24 bosons on Haldane's sphere at 2l = 9 with Gaussian repulsion

N = 24 bosons share the 10 orbitals of one Landau level on a sphere, a finite shell with l = 9/2. That is one flux quantum below the value 2l = (1/2) N − 2 of the Read–Rezayi ν = 2 state. With n_m the number of pairs of angular momentum 2l − m (m even), and Haldane's pseudopotentials V_m as coefficients,
H = 0.382 n₀ + 0.058 n₂ + 0.01 n₄ + 0.002 n₆ + 0.001 n₈.
These are the rounded values for exp(−r²/2) in the n = 0 Landau level, with r the chord in magnetic lengths ℓ and radius √(9/2). There is no neutralizing background. Bound the ground-state energy E.

Bounds are rounded outwards (lower ones down, upper ones up), and the certificate's constant down. Gaps come from the printed numbers.

The 5 numbers n_m ≥ 0 sum to 276. Spread evenly over the pair states they give 41.43, the mean energy of all 3.9×10⁷ states. The occupations 5 0 0 0 11 0 0 0 8 0 of the L_z orbitals give E ≤ 29.89. An unrestricted condensate (80 ms) gives E ≤ 31.05. The best vector in 610,358 occupation states (63 s) gives E ≤ 26.94. Gaps to the best upper bound are given as shares of the 14.49 gained below that mean.

Minimizing ⟨H⟩ over mean n_m, under conditions that every state obeys, bounds E from below. The rank-k density multipole has the square G_k = 24 + 2 Σ R_k(m) n_m ≥ 0, where the 6j symbol in R_k(m) = 10(−1)^m{9/2 9/2 9−m; 9/2 9/2 k} makes it a polynomial in x = (9 − m)(10 − m)/49.5 − 1: R₁ = x, R₂ = (99 x² + 2 x − 33)/64.
With G₁ alone, the minimum 11.59 has n₂ ≈ 184.15 and n₄ ≈ 91.85, where R₁ ≈ 0.131, −0.394 and G₁ = 0. Dually, with rounded multipliers, every V_m ≥ 0.0459 + 0.0914 R₁, and Σ R_k n_m ≥ −12, so E ≥ 276·0.0459 − 12·0.0914 ≥ 11.57.
With G₁ and G₂ alone, the minimum 22.87 has n₀ ≈ 32.57, n₂ ≈ 178.71 and n₈ = 712/11, where R₂ ≈ 0.545, −0.485, 0.879 and G₁ = G₂ = 0. Dually, again with rounded multipliers, every V_m ≥ 0.1000 + 0.2429 R₁ + 0.1525 R₂, so E ≥ 276·0.1000 − 12·0.3954 ≥ 22.85.
With G₁, …, G₃ alone, the minimum 25.97 has n₀ ≈ 46.56, n₂ ≈ 137.30, n₄ = 60/13 and n₆ ≈ 87.52, where R₃ ≈ 0.294, −0.261, 0.451, 0.092 and G₁ = G₂ = G₃ = 0.
Each row gives the bound, and the multipole that its minimum violates most, both from unrounded n_m.
conditions | E ≥ | gap | worst multipole | time
G_k, k ≤ 1 | 11.59 | 106% | G₂ = −207 | <1 ms
G_k, k ≤ 2 | 22.87 | 28% | G₃ = −148 | <1 ms
G_k, k ≤ 3 | 25.97 | 6.7% | all ≥ 0 | <1 ms
Onsager's choice, subtracting the potential's own multipole expansion, gives 25.44 (gap 10%).

A rounded certificate for the full linear program subtracts
0.1083 G₁ + 0.0707 G₂ + 0.0267 G₃
from H, leaving the constant −4.93680 and pair energies ≥ 0.11188. So E ≥ 276·0.11188 − 4.93680 ≥ 25.94. The best trial state's excess of 1.00 over that sits, by unrounded values, in G₃ (56%), G₂ (29%) and n₈ (12%), with the other 3% in smaller terms. The unrounded certificate, which isn't printed, proves the stronger 25.97.

In all, 25.97 ≤ E ≤ 26.94, with the lower bound from the unrounded certificate.

The mean n_m at each optimum, and the structure factor from all the unrounded n_m (uncertified):
m | x | spread evenly | linear program | best trial
0 | 0.82 | 95.35 | 46.56 | 51.19
2 | 0.13 | 75.27 | 137.30 | 118.97
4 | −0.39 | 55.20 | 4.62 | 34.42
6 | −0.76 | 35.13 | 87.52 | 62.27
8 | −0.96 | 15.05 | 0 | 9.14
G_k/24 for k = 1, …, 9, linear program: 0, 0, 0, 1.48, 9.31, 3.02, 0.48, 4.90, 3.18.
Best trial: 0.00, 0.17, 0.86, 2.39, 6.43, 3.39, 2.05, 4.09, 3.29.

Adding ⟨H⟩ ≤ 26.94 and extremizing each quantity proves that every ground state has 46.56 ≤ ⟨n₀⟩ ≤ 52.56, 103.54 ≤ ⟨n₂⟩ ≤ 138.22, 24.50 ≤ ⟨G₅⟩ ≤ 229.15 and G₁ ≤ 8.95. As L(L + 1) = 24.75 G₁, its angular momentum is L ≤ 14, out of a possible 108.